Ground-state bootstrap of a circuit of five Josephson junctions on four islands

Superconducting islands 1, 2, 3 and 4 and the ground, 0, are joined by the junctions 1–0, 1–4, 2–0 (area 2), 3–0 and 4–0 (area 2). A junction of the default area, 1, has capacitance C and Josephson energy 15, in units of e²/2C. A further capacitance C joins each of 1–2, 2–3 and 3–4. H = 4nᵀc⁻¹n + V, where c is the capacitance matrix in units of C, nⱼ = −i ∂/∂φⱼ counts Cooper pairs, with no cut-off, and
  V = −15 cos φ₁ − 30 cos φ₂ − 15 cos φ₃ − 30 cos φ₄ − 15 cos(φ₁ − φ₄).
Bound the ground energy E₀ on both sides.

Bounds, including derived ones, are rounded outwards (lower ones down, upper ones up). Gaps and growth factors come from the printed numbers.

Here c = [3, −1, 0, −1; −1, 4, −1, 0; 0, −1, 3, −1; −1, 0, −1, 4], so the charging energy is (20n₁² + 12n₁n₂ + 8n₁n₃ + 12n₁n₄ + 15n₂² + 12n₂n₃ + 6n₂n₄ + 20n₃² + 12n₃n₄ + 15n₄²)/12. The ground state is invariant under (φ₁, φ₂, φ₃, φ₄) → (−φ₁, −φ₂, −φ₃, −φ₄). For an angle θ, write i[H, θ] = 2κm with [θ, m] = i, and V′ = i[m, V]. The stationarity of m sin tθ is the recursion 2κt⟨m cos tθ m⟩ = ⟨V′ sin tθ⟩ − ½κt³⟨cos tθ⟩. For instance, at t = 1:
  θ = φ₁: κ = 5/3, m = n₁ + 0.3n₂ + 0.2n₃ + 0.3n₄, V′ = 15 sin φ₁ + 9 sin φ₂ + 3 sin φ₃ + 9 sin φ₄ + 10.5 sin(φ₁ − φ₄)
    ⟨m cos θ m⟩ = 2.25 − 0.25⟨cos φ₁⟩ + 1.575⟨cos φ₄⟩ − 2.25⟨cos 2φ₁⟩ − 1.35⟨cos(φ₁ + φ₂)⟩ − 0.45⟨cos(φ₁ + φ₃)⟩ − 1.35⟨cos(φ₁ + φ₄)⟩ + 1.35⟨cos(φ₁ − φ₄)⟩ + 0.45⟨cos(φ₁ − φ₃)⟩ + 1.35⟨cos(φ₁ − φ₂)⟩ − 1.575⟨cos(2φ₁ − φ₄)⟩
  θ = φ₁ − φ₄: κ = 23/12, m = (14n₁ + 3n₂ − 2n₃ − 9n₄)/23, V′ = (210 sin φ₁ + 90 sin φ₂ − 30 sin φ₃ − 270 sin φ₄ + 345 sin(φ₁ − φ₄))/23
    ⟨m cos θ m⟩ = (4140 + 3240⟨cos φ₁⟩ + 2520⟨cos φ₄⟩ − 529⟨cos(φ₁ − φ₄)⟩ − 2520⟨cos(2φ₁ − φ₄)⟩ − 1080⟨cos(φ₁ + φ₂ − φ₄)⟩ + 360⟨cos(φ₁ + φ₃ − φ₄)⟩ − 3240⟨cos(φ₁ − 2φ₄)⟩ − 360⟨cos(φ₁ − φ₃ − φ₄)⟩ + 1080⟨cos(φ₁ − φ₂ − φ₄)⟩ − 4140⟨cos(2φ₁ − 2φ₄)⟩)/2116

For a real periodic F, H is the local energy ε = (H exp F)/exp F plus a positive form in the operators ∂ⱼ − ∂ⱼF. Take
  F = 1.3 cos φ₁ + 2.6 cos φ₂ + 1.4 cos φ₃ + 2.6 cos φ₄ + 1.6 cos(φ₁ − φ₄)
  ∂₁F = −1.3 sin φ₁ − 1.6 sin(φ₁ − φ₄)
  ∂₂F = −2.6 sin φ₂
  ∂₃F = −1.4 sin φ₃
  ∂₄F = −2.6 sin φ₄ + 1.6 sin(φ₁ − φ₄)
  ε = (−8367 − 9572 cos φ₁ − 16050 cos φ₂ − 7600 cos φ₃ − 17506 cos φ₄ + 845 cos 2φ₁ + 1014 cos(φ₁ + φ₂) + 364 cos(φ₁ + φ₃) + 1014 cos(φ₁ + φ₄) − 8174 cos(φ₁ − φ₄) − 364 cos(φ₁ − φ₃) − 1014 cos(φ₁ − φ₂) + 2535 cos 2φ₂ + 1092 cos(φ₂ + φ₃) + 1014 cos(φ₂ + φ₄) − 1014 cos(φ₂ − φ₄) − 1092 cos(φ₂ − φ₃) + 980 cos 2φ₃ + 1092 cos(φ₃ + φ₄) − 1092 cos(φ₃ − φ₄) + 2535 cos 2φ₄ + 1456 cos(2φ₁ − φ₄) + 624 cos(φ₁ + φ₂ − φ₄) − 224 cos(φ₁ + φ₃ − φ₄) + 1872 cos(φ₁ − 2φ₄) + 224 cos(φ₁ − φ₃ − φ₄) − 624 cos(φ₁ − φ₂ − φ₄) + 1472 cos(2φ₁ − 2φ₄))/600
A sum of squares proves ε ≥ −91.4, so E₀ ≥ −91.4.

At level L, an operator O combines products of up to L of V's exponentials, and of up to L − 1 with one nⱼ. Every state has ⟨O†O⟩ ≥ 0, and the ground state is stationary and has ⟨O†[H, O]⟩ ≥ 0 too. The least and greatest ⟨H⟩ that they allow bound E₀, by exactly checked semidefinite duals. The gap is from the lower bound to the best trial energy, relative to the zero-point energy, E₀ − min V ≈ 16.7.

L | operators | lower, from ⟨O†O⟩ alone | lower | upper | gap | seconds
1 | 15 | −88.98 | −88.93 | none | 0.036 | 0.2
2 | 99 | −88.3408 | −88.3341 | −87.2 | 9.6×10⁻⁵ | 110

Trial states give E₀ ≤ −87.2 (a product state) and E₀ ≤ −88.3325 (all |nⱼ| ≤ 9). With constraints left out at level 2:

restriction | lower | distance from the best trial energy grows by
no new operator uses φ₁ | −88.3347 | ×1.4
no new operator uses φ₃ | −88.49 | ×98
no new operator uses φ₄ | −88.3353 | ×1.8

The constraints bound other means too. The last two columns are uncertified.

mean of | certified at level 2, with ⟨H⟩ ≤ the trial energy | an optimum of ⟨O†O⟩ ≥ 0 at level 1 | product state
cos φ₁ | [0.91027, 0.91036] | 0.91 | 0.92
cos(φ₁ − φ₄) | [0.90288, 0.90297] | 0.90 | 0.86

With a flux phase of π on junction 1–4 instead, level 2 and a trial state put E₀ in [−65.433, −65.410], higher by at least 22.8. The harmonic approximation min V + ½Σω, with min V ≈ −105 and ω ≈ 5.86, 7.18, 10.08, 10.95, gives −87.965, which is provably too high.